A renormalized lower bound for a spin-½ chain with XXX, YIY and XZ terms

Each site n ∈ ℤ has a spin ½, with Pauli matrices Xₙ, Yₙ, Zₙ, and

H = Σₙ [XₙXₙ₊₁Xₙ₊₂ − YₙYₙ₊₂ − 0.5 XₙZₙ₊₁].

Bound the ground-state energy per site, e, by consistent marginals that a matrix-product tensor compresses.

Bounds are rounded outwards (lower ones down, upper ones up). Gaps come from the printed numbers.

Take the matrix-product state with A(↑) = [[−10, 4], [−4, −6]] and A(↓) = [[12, 4], [−4, 7]]. On the entries 11, 12, 22 of a symmetric M, its transfer map M → ΣAMAᵀ is [[244, 16, 32], [−8, 112, 4], [32, −8, 85]], with leading eigenvalue 249.47. Contracting with the left and right fixed points [[0.835, 0.044], [0.044, 0.165]] and [[0.835, −0.044], [−0.044, 0.165]] (shown rounded) gives ⟨XₙXₙ₊₁Xₙ₊₂⟩ = −0.8399, ⟨YₙYₙ₊₂⟩ = 0.2113 and ⟨XₙZₙ₊₁⟩ = 0.1201, so e ≤ −1.111. Bond dimension χ = 48 gives e ≤ −1.178. The best product state found has −1.041, which puts the correlation energy at about 0.137. Gaps to −1.178, in brackets below, are fractions of that.

Minimizing the energy over density matrices of a window whose left and right marginals agree gives e ≥ −2.025 on 3 sites (618%), −1.444 on 4 (194%), −1.361 on 5 (134%), −1.361 on 6 (134%) and −1.236 on 7 (42%), the last in 2 s.

Beyond six sites, keep only ω = (1⊗W⊗1)ρ(1⊗W⊗1)ᵀ, of side 4χ², where W sends the inner spins to the product of their matrices: ↑↑ → [[84, −64], [64, 20]], ↑↓ → [[−136, −12], [−24, −58]], ↓↑ → [[−136, 24], [12, −58]], ↓↓ → [[128, 76], [−76, 33]], and so on. If R and L multiply in one more spin's matrix on the right and on the left, the next length's ω′ ⪰ 0 has tr_right ω′ = (1⊗R)ω(1⊗R)ᵀ and tr_left ω′ = (L⊗1)ω(L⊗1)ᵀ. The true state meets all these conditions whatever the tensor, so each entry below is a lower bound on e. A column ends when it stalls, closes the gap or grows costly.

sites | side of ρ | the tensor above | a χ = 3 tensor with energy −1.156 | a χ = 4 tensor with energy −1.166
8 | 256 | −1.330 (111%), 0.2 s | −1.273 (69%), 0.4 s | −1.236 (42%), 3 s
12 | 4096 | −1.326 (108%), 0.3 s | −1.270 (67%), 1 s | −1.228 (36%), 9 s
16 | 65536 | −1.326 (108%), 0.4 s | −1.270 (67%), 2 s | −1.227 (36%), 17 s
24 | 2²⁴ | not run | not run | −1.226 (35%), 33 s

Compression leaves a gap of 0.048 at best in this table, 1.2 times smaller than the 0.058 of seven full sites. A random χ = 2 tensor gives −1.341 (119%) on 12 sites. Altogether −1.226 ≤ e ≤ −1.178. The lower bound comes from the table's entry for 24 sites and χ = 4, and the upper from the state with χ = 48, by separate certificates that are not printed.

uncertified mean | optimum on 24 sites, χ = 4 | a trial state of large χ
XₙXₙ₊₁Xₙ₊₂ | −0.5671 | −0.7700
YₙYₙ₊₂ | 0.5895 | 0.3311
XₙZₙ₊₁ | 0.1380 | 0.1557